A particle in a polyiamond of 37 triangles

·· ·· ·· ·· ▼A ▲B ▼C ▲D ▼E ▲F ·· ▲G
·· ▼H ▲I ▼J ▲K ▼L ▲M ▼N ▲O ▼P ▲Q ▼R
▼S ▲T ▼U ▲V ▼W ▲X ▼Y ▲Z ▼a ▲b ▼c ··
·· ▼d ▲e ▼f ▲g ▼h ▲i ▼j ·· ▼k ·· ··

These equilateral triangles of side 1 are joined along their common edges. Bound the lowest eigenvalue λ₁ of the continuum −∇² with hard walls. How fast do the bounds converge?

Bounds are rounded outwards (lower ones down, upper ones up), and the tabulated levels μ are rounded down. Gaps and errors come from the printed numbers.

The area is 37√3/4, so Faber–Krahn gives λ₁ ≥ 1.134. Along the three lattice directions, chord lengths ℓ are at most (6, 4, 4) in L, M, N, O, Y, Z and a; (4, 4, 4) in j; (6, 4, 3) in K, P, V, W, X and b. Each chord costs at least π²/ℓ², |∇ψ|² is 2/3 of the three squared derivatives' sum, and no triangle, listed or not, has a smaller Σ1/ℓ² than the first, so λ₁ ≥ (2π²/3)(1/36 + 1/16 + 1/16) ≥ 1.005.

Crouzeix–Raviart functions are linear on each triangle and match only at edge midpoints. Their lowest level μ obeys μu = 16u − 4s, where s sums u over the other edges of an edge's two triangles. By Collatz–Wielandt, the largest s/u for any positive u on the 45 inner edges bounds μ from below:

edge | u | s | s/u ≤
AB | 23 | 30 + 53 = 83 | 3.609
BC | 30 | 23 + 53 + 32 = 108 | 3.600
BL | 53 | 23 + 30 + 65 + 76 = 194 | 3.661
CD | 32 | 30 + 29 + 56 = 115 | 3.594
DE | 29 | 32 + 56 + 16 = 104 | 3.587
DN | 56 | 32 + 29 + 77 + 67 = 205 | 3.661
EF | 16 | 29 + 27 = 56 | 3.500
FP | 27 | 16 + 51 + 31 = 98 | 3.630
GR | 5 | 15 | 3.000
HI | 16 | 25 + 32 = 57 | 3.563
IJ | 25 | 16 + 32 + 43 = 91 | 3.640
IU | 32 | 16 + 25 + 29 + 46 = 116 | 3.625
JK | 43 | 25 + 65 + 66 = 156 | 3.628
KL | 65 | 53 + 43 + 66 + 76 = 238 | 3.662
KW | 66 | 43 + 65 + 62 + 72 = 242 | 3.667
LM | 76 | 53 + 65 + 77 + 83 = 278 | 3.658
MN | 77 | 56 + 76 + 83 + 67 = 282 | 3.663
MY | 83 | 76 + 77 + 78 + 72 = 303 | 3.651
NO | 67 | 56 + 77 + 51 + 61 = 245 | 3.657
OP | 51 | 27 + 67 + 61 + 31 = 186 | 3.648
Oa | 61 | 67 + 51 + 60 + 45 = 223 | 3.656
PQ | 31 | 27 + 51 + 15 + 19 = 112 | 3.613
QR | 15 | 5 + 31 + 19 = 55 | 3.667
Qc | 19 | 31 + 15 + 23 = 69 | 3.632
ST | 12 | 29 + 14 = 43 | 3.584
TU | 29 | 32 + 12 + 14 + 46 = 104 | 3.587
Td | 14 | 12 + 29 + 10 = 51 | 3.643
UV | 46 | 32 + 29 + 62 + 43 = 166 | 3.609
VW | 62 | 66 + 46 + 43 + 72 = 227 | 3.662
Vf | 43 | 46 + 62 + 22 + 27 = 157 | 3.652
WX | 72 | 66 + 62 + 78 + 58 = 264 | 3.667
XY | 78 | 83 + 72 + 58 + 72 = 285 | 3.654
Xh | 58 | 72 + 78 + 32 + 30 = 212 | 3.656
YZ | 72 | 83 + 78 + 60 + 42 = 263 | 3.653
Za | 60 | 61 + 72 + 42 + 45 = 220 | 3.667
Zj | 42 | 72 + 60 + 20 = 152 | 3.620
ab | 45 | 61 + 60 + 23 + 19 = 163 | 3.623
bc | 23 | 19 + 45 + 19 = 83 | 3.609
bk | 19 | 45 + 23 = 68 | 3.579
de | 10 | 14 + 22 = 36 | 3.600
ef | 22 | 43 + 10 + 27 = 80 | 3.637
fg | 27 | 43 + 22 + 32 = 97 | 3.593
gh | 32 | 58 + 27 + 30 = 115 | 3.594
hi | 30 | 58 + 32 + 20 = 110 | 3.667
ij | 20 | 42 + 30 = 72 | 3.600

So μ ≥ 16 − 4×11/3 = 4/3, from KW, QR, WX, Za and hi. Liu's bound 1/λ₁ ≤ 1/μ + (0.1893h)² allows for what such functions miss on triangles of side h. With h = 1 it gives λ₁ ≥ 1.272. From above, take a continuous piecewise linear ψ with these values on the lattice with h = 1/2, where dots lie on the wall:

                 ·   ·   ·   ·   ·   ·   ·       ·
                   ·   3   6   7   7   4   ·   ·   ·
     ·   ·   ·   ·   ·  10  13  13  10   6   ·   0   ·
       ·   2   5   8  13  17  18  16  11   6   2   ·
 ·   ·   ·   6  11  16  19  20  18  13   8   4   ·
   ·   2   5  10  15  18  19  17  12   7   4   ·
     ·   3   7  11  13  15  13   9   ·   2   ·
       ·   3   5   7   8   8   6   ·   ·   ·
         ·   ·   ·   ·   ·   ·   ·       ·

With Σψ² = 6383 and Σψψ′ = 17191 over neighbouring pairs, λ₁ ≤ 32(19149 − 17191)/(19149 + 17191) ≤ 1.725. On finer meshes, the same two methods give:

h | edges | μ | lower | upper | gap/upper | time
1/2 | 201 | 1.51705 | 1.4967 | 1.7138 | 13% | 20 ms
1/4 | 846 | 1.56405 | 1.55859 | 1.63992 | 5.0% | 50 ms
1/8 | 3468 | 1.583705 | 1.58230 | 1.61435 | 2.0% | 0.1 s
1/16 | 14040 | 1.59196 | 1.59160 | 1.60471 | 0.82% | 1.8 s (also bounding λ₂ to λ₅)

Given λ₂ ≥ 2.83 from the last mesh, Lehmann–Goerisch with 2541 quartic functions narrows this to 1.598070 ≤ λ₁ ≤ 1.598140.

Against λ₁ ≈ 1.59811, halving h divides the lower bound's error by 2.57, 2.50 and 2.43 in turn, and the upper bound's by 2.77, 2.57 and 2.46. The widest corners are 300°, where ψ grows as r^(3/5), so the factor should tend to 2^(6/5) = 2.30 rather than 4.